Two-dimensional H at 0.2 bohr from a hard wall: a lower bound from the local energy, built term by term

An electron moves in the xz plane at distance r from a nucleus of charge 1 fixed at the origin. A hard wall confines it to z ≥ −0.2. E is the ground-state energy. In atomic units
  H = −∇²/2 + V, with V = −1/r.
A large variational calculation gives E ≈ −0.33509 (computed), and the continuum starts at 0. The task is to prove a lower bound without a basis set.

The configurations are |z| ≤ r with z ≥ −0.2. The lowest state is unique and has no nodes, so it is a function of r and z. With Δ = ∇²,
  |∇r|² = 1, |∇z|² = 1, ∇r·∇z = z/r, Δr = 1/r, Δz = 0.

The local energy of φ = exp(−S) is
  W = Hφ/φ = V + ΔS/2 − |∇S|²/2.
For any state ψ of this form, integration by parts gives ⟨ψ|H − W|ψ⟩ = ∫|∇ψ − ψ∇φ/φ|²/2 ≥ 0, so E ≥ inf W (Barta's inequality). Here S must be finite inside the region. It may have cusps, but no kink across a line, which would add a delta function to W. W is concave in the coefficients of S, so optimizing them is a convex problem with one constraint for each configuration, and only a few constraints are active. Adding a multiple of f to S changes W at the rate Δf/2 − ∇S·∇f. It can raise the best bound by at most its coefficient times the sum of these rates, weighted by the active constraints' Lagrange multipliers. Limits are for ε → 0⁺. Where W diverges, the constraint is that its leading coefficient is not negative, and the rates are those of that coefficient. The rates use the printed coefficients. Multipliers and optimized values are only computed. The multipliers add up to 1, apart from those where W diverges, and negligible ones are left out. “Proved” means that W ≥ the bound, with its denominators cleared, was verified rigorously for all configurations by Bernstein subdivision. Proved bounds are rounded down, and the gaps and their percentages come from the bounds and E as printed.

Start with S = αr + βz + γ ln(0.2 + z), for which
  W = (α − 2)/(2r) − α²/2 − γ/(2(0.2 + z)²) − (β + γ/(0.2 + z))²/2 − αz(β + γ/(0.2 + z))/r.
With γ = −0.1, β = 0 and α = 2, E ≥ −2 is proved, which leaves a gap of 1.7 to the computed E.
At the optimum, the active constraints are:
  (1) r = 1/ε² + 1/ε, z = 1/ε (far away, at 90° to +z): W → −α²/2 − β²/2, multiplier 1
  (2) r = ε, z = −ε (at the origin, along −z): εW → α/2 − 1, multiplier 4

Each new term comes from a scan of simple ones, with constants sized from the variational wave function. Every candidate in turn is added, with all the coefficients roughly optimized, and one is picked by how much of the gap it closes, with a penalty for a long Δf. The other candidates shown are sampled afterwards, favouring those that gain, but leaving out any that beat it or nearly tie. Pairs of the candidates shown are tried too, though some may be skipped. A pair is kept only if it looks clearly better than those tried that include the term picked and have no tiny coefficient. The search also tries dropping a term that it added earlier, or changing any constant in it. These tries are reported only when they are adopted.

Round 1. About 45 candidates are tried for a term δf, including these:
  f = 1/(1 + r + z), Δf = −1/(r(1 + r + z)²) + 4/(1 + r + z)³ + 4z/(r(1 + r + z)³).
  f = z/(0.5 + r)², Δf = 6z/(0.5 + r)⁴ − 6z/(r(0.5 + r)³).
  f = ln(1 + r + z), Δf = 1/(r(1 + r + z)) − 2/(1 + r + z)² − 2z/(r(1 + r + z)²).
  f = z³/(0.5 + r)², Δf = 6z/(0.5 + r)² − 14z³/(r(0.5 + r)³) + 6z³/(0.5 + r)⁴.
With all the coefficients optimized again:
  f | rates at (1), (2) | weighted sum | best δ | bound
  1/(1 + r + z) | 0, −0.5 | −2 | −1.2 | −0.56
  z/(0.5 + r)² | 0, 0 | 0 | no gain (meaning under about 1% of what is left to gain)
  ln(1 + r + z) | 0, 0.5 | 2 | 1.2 | −0.70
  z³/(0.5 + r)² | 0, 0 | 0 | no gain
Keep 1/(1 + r + z), so that S = αr + βz + γ ln(0.2 + z) + δ/(1 + r + z).
With δ = −1.2, γ = −0.8, β = −0.008 and α = 1.05, E ≥ −0.56 is proved, which leaves a gap of 0.22.
At the optimum, the active constraints are:
  (1) r = 0.52, z = 0.52 (along +z): multiplier 0.67
  (2) r = 1/ε + 10, z = 10 (far away, at 90° to +z): W → −α²/2 − β²/2 − 5βγ/51 − 25γ²/5202 − 25γ/5202, multiplier 0.29
  (3) r = 0.07, z = −0.07 (along −z): multiplier 0.04
Constraint (1) lies on r = z, where
  W = (α − 2)/(2z) − δ/(2z(1 + 2z)²) + 4δ/(1 + 2z)³ − γ/(2(0.2 + z)²) − (α + β − 2δ/(1 + 2z)² + γ/(0.2 + z))²/2.

Round 2. About 45 candidates are tried for a term ηf, including these:
  f = 1/(3 + r + z), Δf = −1/(r(3 + r + z)²) + 4/(3 + r + z)³ + 4z/(r(3 + r + z)³).
  f = z²/(20 + r²), Δf = 2/(20 + r²) − 12z²/(20 + r²)² + 8r²z²/(20 + r²)³.
  f = z³/(0.5 + r)².
  f = z³/r², Δf = 6z/r² − 8z³/r⁴.
  f = z²/r, Δf = 2/r − 3z²/r³.
  f = ln(1 + r² − z²), Δf = 2/(1 + r² − z²) − 4r²/(1 + r² − z²)² + 4z²/(1 + r² − z²)².
  f = ln(1 + r − z), Δf = 1/(r(1 + r − z)) − 2/(1 + r − z)² + 2z/(r(1 + r − z)²).
With all the coefficients optimized again:
  f | rates at (1), (2), (3) | weighted sum | best η | bound
  1/(3 + r + z) | 0.064, 0, −0.79 | 0.011 | 0.63 | −0.554
  z²/(20 + r²) | 0.020, 0, −0.00054 | 0.013 | 0.88 | −0.547
  z³/(0.5 + r)² | −0.16, 0, −0.17 | −0.11 | −0.082 | −0.550
  z³/r² | −2.4, 0, 21 | −0.77 | −0.014 | −0.548
  z²/r | −1.5, 0, −14 | −1.6 | −0.079 | −0.485
  ln(1 + r² − z²) | 1, 0, 1 | 0.71 | 0.054 | −0.519
  ln(1 + r − z) | 0.96, 0, −7.9 | 0.33 | 0.082 | −0.534
Keep z²/r, so that S = αr + βz + γ ln(0.2 + z) + δ/(1 + r + z) + ηz²/r.
With η = −0.08, δ = −1.2, γ = −0.866, β = 0.09 and α = 0.96, E ≥ −0.487 is proved, which leaves a gap of 0.15.
At the optimum, the active constraints are:
  (1) r = 0.67, z = 0.53 (at 38° to +z): multiplier 0.75
  (2) r = 1.4/ε, z = 1/ε (far away, at 44° to +z): W → −α²/2 − 5αβ/7 − 25αη/49 − β²/2 − 365βη/343 − 3025η²/4802, multiplier 0.23
  (3) r = 0.08, z = −0.08 (along −z): multiplier 0.02
  (4) r = ε, z = 0 (at the origin, at 90° to +z): εW → α/2 − δ/2 + η − 1, multiplier 0.16
Constraint (3) lies on r = −z, where
  W = −(α − δ − η − 2)/(2z) − γ/(2(0.2 + z)²) − (α − β + η − γ/(0.2 + z))²/2.

Round 3. About 45 candidates are tried for a term ζf, including these:
  f = ln(5 + r), Δf = 1/(r(5 + r)) − 1/(5 + r)².
  f = ln(0.1 + r − z), Δf = 1/(r(0.1 + r − z)) − 2/(0.1 + r − z)² + 2z/(r(0.1 + r − z)²).
  f = ln(2 + r²), Δf = 8/(2 + r²)².
  f = ln(5 + r² − z²), Δf = 2/(5 + r² − z²) − 4r²/(5 + r² − z²)² + 4z²/(5 + r² − z²)².
  f = z/(2 + r²), Δf = −16z/(2 + r²)³.
With all the coefficients optimized again:
  f | rates at (1), (2), (3), (4) | weighted sum | best ζ | bound
  ln(5 + r) | 0.030, 0, −0.37, 0.1 | 0.031 | 0.33 | −0.480
  ln(0.1 + r − z) | −2.5, 0, −67, 5 | −2.4 | −0.0052 | −0.476
  ln(2 + r²) | 0.40, 0, 0.36, 0 | 0.31 | 0.31 | −0.450
  ln(5 + r² − z²) | 0.059, 0, 0.2, 0 | 0.048 | 0.13 | −0.480
  z/(2 + r²) | −0.24, 0, 4.0, 0 | −0.1 | −0.27 | −0.473
Keep ln(2 + r²), so that S = αr + βz + γ ln(0.2 + z) + δ/(1 + r + z) + ηz²/r + ζ ln(2 + r²).
With ζ = 0.3, η = −0.07, δ = −1.44, γ = −0.93, β = 0.14 and α = 0.7, E ≥ −0.454 is proved, which leaves a gap of 0.12.
At the optimum, the active constraints are:
  (1) r = 1.52, z = 1.08 (at 45° to +z): multiplier 0.74
  (2) r = 0.46, z = 0.43 (at 21° to +z): multiplier 0.24
  (3) r = 0.1, z = −0.1 (along −z): multiplier 0.02
  (4) r = ε, z = 0 (at the origin, at 90° to +z): εW → α/2 − δ/2 + η − 1, multiplier 0.19

Round 4. About 40 candidates are tried for a term κf, including these:
  f = rz, Δf = 3z/r. It makes ε²W → −κ²/2 at r = 1/ε, z = 0, so κ = 0.
  f = ln(0.5 + r), Δf = 2/(r(1 + 2r)²).
  f = ln(20 + r²), Δf = 80/(20 + r²)².
  f = z³/(0.5 + r)².
  f = z², Δf = 2. It makes ε²W → −2κ² at r = 1/ε, z = 1/ε, so κ = 0.
Two more from the sample are left out, because their weighted sums of rates are unreliable.
With all the coefficients optimized again:
  f | rates at (1), (2), (3), (4) | weighted sum | best κ | bound
  ln(0.5 + r) | −0.28, 0.28, −9.4, 1 | −0.14 | −0.13 | −0.444
  ln(20 + r²) | −0.0081, 0.085, 0.0018, 0 | 0.014 | 0.42 | −0.446
  z³/(0.5 + r)² | 0.36, 0.28, 0.19, 0 | 0.34 | 0.12 | −0.422
Keep z³/(0.5 + r)², so that S = αr + βz + γ ln(0.2 + z) + δ/(1 + r + z) + ηz²/r + ζ ln(2 + r²) + κz³/(0.5 + r)².
With κ = 0.12, ζ = 0.3, η = −0.1, δ = −1.5, γ = −0.92, β = 0.007 and α = 0.7, E ≥ −0.425 is proved, which leaves a gap of 0.090.

So far, S = 0.7r + 0.007z − 0.92 ln(0.2 + z) − 1.5/(1 + r + z) − 0.1z²/r + 0.3 ln(2 + r²) + 0.12z³/(0.5 + r)²
gives E ≥ −0.425. The gap is 5.4% of the first one, and 27% of the binding energy. Optimized, all the terms give −0.422, and leaving out one that was added earlier would give:
  without 1/(1 + r + z): −2.00
  without z²/r: −0.482
  without ln(2 + r²): −0.450

The search went further. Those steps are left out, as each gained little or was not proved, but they did lead to a better bound. The best one proved is E ≥ −0.418, which leaves a gap of 0.083, and comes from
  S = 0.72r − 0.016z − 0.91 ln(0.2 + z) − 1.48/(1 + r + z) − 0.1z²/r + 0.2 ln(2 + r²) + 0.2z³/(0.5 + r)² + 0.05 ln(1 + r² − z²).